The lowest band of a two-dimensional electron in a reversing magnetic field

H = −∂²/∂x² + (−i∂/∂y − A(x))² acts in the continuum plane. The field B = A′ is 2 for x < 0, −2 for 0 < x < 0.5 and 1 for x > 0.5, and A(0) = 0. Enclose E, the bottom of the spectrum.

Bounds are rounded outwards (lower ones down, upper ones up), and the least values of G and the parabolas' minima are rounded down. Gaps come from the printed numbers.

Here A = 2x, −2x and x − 1.5 in turn. For ψ = e^(iky)f(x), the potential for f is (A − k)², with lowest level E(k). The commutator of the two velocities gives H ≥ B ≥ −2. Keeping some kinetic energy, H ≥ −0.64∂²/∂x² + 0.6B, a potential with steps 1.2, −1.2 and 0.6 whose spectrum starts above 0.496.

From above, take f = 21 + 8x − 4x² on −1.5 < x < 3.5, and 0 elsewhere.
x | ∫f² | ∫f′² | ∫Af² | ∫A²f²
−1.5 to 0 | 1359/5 | 312 | −4563/20 | 10287/35
0 to 0.5 | 3859/15 | 56/3 | −8057/60 | 9587/105
0.5 to 3.5 | 5688/5 | 336 | 36/5 | 16704/35
The best k is ⟨A⟩ ≈ −0.2131, with energy 0.4000 + 0.5175 − 0.0454, so E ≤ 0.873.

At k = −0.4, for any continuous F, expanding ∫(f′ + Ff)² ≥ 0 bounds E(k) by the least of G = F′ − F² + (A + 0.4)².
x | F | G | least
below −0.5 | −0.28 + 1.6x | 1.6816 + 2.496x + 1.44x² | 0.600
−0.5 to −0.25 | −0.36 + 1.44x | 1.4704 + 2.6368x + 1.9264x² | 0.633
−0.25 to 0 | −0.44 + 1.12x | 1.0864 + 2.5856x + 2.7456x² | 0.611
0 to 0.25 | −0.44 + 0.72x | 0.6864 − 0.9664x + 3.4816x² | 0.619
0.25 to 0.5 | −0.43 + 0.68x | 0.6551 − 1.0152x + 3.5376x² | 0.622
0.5 to 0.75 | −0.33 + 0.48x | 1.5811 − 1.8832x + 0.7696x² | 0.601
0.75 to 1 | −0.45 + 0.64x | 1.6475 − 1.624x + 0.5904x² | 0.613
1 to 1.25 | −0.53 + 0.72x | 1.6491 − 1.4368x + 0.4816x² | 0.605
1.25 to 1.5 | −0.58 + 0.76x | 1.6336 − 1.3184x + 0.4224x² | 0.606
1.5 to 1.75 | −0.58 + 0.76x | 1.6336 − 1.3184x + 0.4224x² | 0.604
1.75 to 2 | −0.58 + 0.76x | 1.6336 − 1.3184x + 0.4224x² | 0.620
above 2 | −0.86 + 0.9x | 1.3704 − 0.652x + 0.19x² | 0.826
So E(−0.4) ≥ 0.600, against an uncertified estimate of 0.707.

Outside −5 ≤ k ≤ 4, |A − k| ≥ 4 for 0 ≤ x ≤ 0.5. Any zero of A − k then has 2.5 magnetic lengths of uniform field on each side. Cut out with Neumann ends, that oscillator starts above 0.98|B|, and the potential is higher everywhere else, so E(k) ≥ 0.98. In between, E(k) − k² is a minimum of functions linear in k, so it's concave and lies above its chords. Fine step potentials bound E(k) at each node:
k | E(k) ≥ | parabola below E back to the last node (rounded) | its minimum
−5 | 1.999 | – | –
−3.5 | 1.998 | k² + 8.49933333k + 19.49566667 | 1.435 at −4.25
−2 | 1.794 | k² + 5.3640k + 8.5220 | 1.328 at −2.68
−1 | 0.911 | k² + 2.1170k + 2.0280 | 0.907 at −1.06
−0.7 | 0.753 | k² + 1.1733k + 1.0843 | 0.753 at −0.7
−0.47 | 0.708 | k² + 0.9743k + 0.9450 | 0.707 at −0.49
−0.4 | 0.706 | k² + 0.8414k + 0.8826 | 0.705 at −0.421
−0.3 | 0.713 | k² + 0.7700k + 0.8540 | 0.705 at −0.39
0 | 0.784 | k² + 0.5367k + 0.7840 | 0.711 at −0.27
0.3 | 0.882 | k² + 0.0267k + 0.7840 | 0.784 at 0
0.9 | 0.985 | k² − 1.0283k + 1.1005 | 0.836 at 0.51
1.4 | 0.998 | k² − 2.2740k + 2.2216 | 0.928 at 1.14
2 | 0.999 | k² − 3.3983k + 3.7957 | 0.908 at 1.70
3 | 0.999 | k² − 5.0000k + 6.9990 | 0.749 at 2.50
4 | 0.999 | k² − 7.0000k + 12.9990 | 0.749 at 3.50
The weakest stretch, −0.47 to −0.4, gives E ≥ 0.705.

Finite elements at k = −0.417 give E ≤ 0.70673. Adding nodes where the bound is weakest, with each E(k) bounded to five places:
nodes | weakest k | lower | gap/max abs(B) | seconds
2 | −0.44 | −19 | 9.9 | 0.9
4 | 1.97 | −3.2 | 2.0 | 1
7 | 3.00 | −0.01 | 0.36 | 2
11 | 1.44 | 0.690 | 0.0084 | 3
16 | −0.43 | 0.70657 | 8.0e-5 | 5
17 | −0.39 | 0.70658 | 7.5e-5 | 5
With 17 nodes, the parabolas stay above the unrounded upper bound outside [−0.43, −0.3], so any minimizing k lies there.

At k = −0.417, ⟨x⟩ ≈ 0.72, ⟨(A − k)²⟩ ≈ 0.287 and E″ ≈ 1.1, and the regions hold 0.1878, 0.2100 and 0.6022 of the state (uncertified). The band dips at least 0.293 below the bulk Landau level 1.